Bose–Hubbard model on the plane of coupled ladders at filling 2

Each site of the infinite plane of coupled ladders (a square lattice whose horizontal bonds are, column by column, rungs and links) holds any number of bosons, n = b†b. A site has 2 leg bonds, 1 rung bond and 1 link bond.
H = −Σ_leg K_ij − 2 Σ_rung K_ij − ¼ Σ_link K_ij + Σ u_i, with K_ij = b_i†b_j + h.c. and u = 10n(n − 1).
Bound e, the lowest energy per site at mean density ⟨n⟩ = 2.

Bounds and percentage ranges are rounded outwards (lower ends down, upper ends up). Gaps and other percentages come from the printed numbers.

Anderson's bound writes H as a sum of overlapping cluster Hamiltonians h, each at least its lowest level. A chemical potential handles the density: replacing u by v = u − 22n shifts e by −44. Each h conserves N = Σ n, so small N can be diagonalized (levels at or near the minimum are rounded down, to certified floors). For the tail of large N, h is bounded by a sum of one-site floors, since ±K_ij ≤ n_i + n_j.
A leg bond has h = −K₁₂ + (4/17)(v₁ + v₂). On |2, 2⟩, |3, 1⟩, |4, 0⟩ (symmetrized) it is [−192/17, −2√3, 0; −2√3, −112/17, −2; 0, −2, 128/17]. For N = 0…4 the lowest levels are 0, −6.176, −11.088, −13.081, −13.172. For whole n the floor is (40/17)n² − (145/17)n ≥ 3n − 232/17 on each end, so h ≥ 3N − 464/17, which is at least −12.2942 from N = 5 on.
A rung bond has 2 times the h of a leg bond.
A link bond has 1/4 times the h of a leg bond.
So e ≥ 44 − 13.172 + 1/2 × (−26.344) + 1/2 × (−3.293) ≥ 16.009.

Trial states bound e from above. The best Gutzwiller product of one-site states that was found has probabilities P(0), P(1), … ≈ 0.002, 0.153, 0.694, 0.146, 0.005, <0.001, … with |⟨b⟩| = 1.08. From its unrounded amplitudes, on-site energy 23.2668 and hopping −4.9956 give e ≤ 18.272. Products of clusters of 2 sites, holding all the rung bonds, give 18.015. Those of 4 sites, holding 1/2 of the leg bonds and all the rung bonds, give 17.920.

In the table, a cluster's bonds first have equal weights within a class, each with its share of its ends. Then each u, n and bond gets its own weight. The chemical potential is optimized for every entry. Sectors up to the listed N are certified one by one, on symmetric states, which hold the lowest level by Perron–Frobenius. A star is all the bonds at one site. Gaps from the reweighted bounds to 17.920 are relative to T = 5.07, the size of the hopping energy in the cluster product.
clusters | sites | N ≤ | states in the largest sector | e ≥ (equal) | e ≥ (reweighted) | gap | seconds
bonds | 2, 2, 2 | 24 | 13 | 16.009 | 16.009 | 38% | 0.5
4-rings | 4, 4 | 12 | 119 | 16.959 | 17.096 | 16% | 0.5
stars | 5 | 30 | 24616 | 17.245 | 17.335 | 12% | 39
two 4-rings on one bond | 6, 6, 6 | 21 | 32890 | 17.214 | 17.441 | 9.4% | 31

Once averaged over the lattice's symmetries, a state has the same ⟨n⟩, ⟨u⟩ and ⟨K⟩ throughout each class, and reweighting exploits that. The optimum of the equally weighted two 4-rings on one bond has these uncertified averages (leaving out a cluster whose bonds' best weights are nearly 0, where any missing share lies):
part | averages | its best share of the class's u or K
α: 4 sites of degree 2 | ⟨n⟩ = 2.00, ⟨u⟩ = 22.53 | 0.21
β: 2 sites of degree 3 | ⟨n⟩ = 2.00, ⟨u⟩ = 22.52 | 0.52
4 leg bonds α–β | ⟨K⟩ = 2.12 | 0.81
2 rung bonds α–α | ⟨K⟩ = 2.76 | 0.16
1 rung bond β–β | ⟨K⟩ = 2.61 | 0.58
γ: 2 sites of degree 3 | ⟨n⟩ = 2.00, ⟨u⟩ = 22.49 | 0.18
δ: 2 sites of degree 2 | ⟨n⟩ = 2.00, ⟨u⟩ = 22.12 | 0.01
ε: 2 sites of degree 2 | ⟨n⟩ = 2.00, ⟨u⟩ = 22.57 | 0.08
1 leg bond γ–γ | ⟨K⟩ = 2.19 | 0.14
2 link bonds γ–δ | ⟨K⟩ = 1.29 | 0.97
2 rung bonds γ–ε | ⟨K⟩ = 2.73 | 0.26
1 leg bond δ–δ | ⟨K⟩ = 2.77 | <0.01
1 leg bond ε–ε | ⟨K⟩ = 2.23 | 0.04
After reweighting, ⟨u⟩ = 22.72 on sites, ⟨K⟩ = 2.38 to 2.59 on leg bonds, ⟨K⟩ = 2.60 on rung bonds and ⟨K⟩ = 2.40 on link bonds. Leaving the weights of n, of u or of the bonds unoptimized gives 17.272, 17.241 or 17.221. With all weights free, also making equivalent sites agree on every P(n) up to n = 5 gives 17.442. Thus 17.442 ≤ e ≤ 17.920, and the Gutzwiller bound is too high by 6.9% to 17% of T.

With the hopping scaled by s, using reweighted 4-rings:
s | e ≥ | Gutzwiller e ≤ | its largest |⟨b⟩|
1/4 | 19.826 | 20.000 | 0
1/2 | 19.281 | 19.993 | 0.37
3/4 | 18.347 | 19.382 | 0.94
5/4 | 15.636 | 16.930 | 1.16
3/2 | 14.043 | 15.451 | 1.20
2 | 10.618 | 12.240 | 1.25
As e is concave in s, the true hopping energy at s = 1 is at least (10.618 − 17.92)/1 = −7.302 and at most (17.92 − 19.281)/0.5 = −2.722.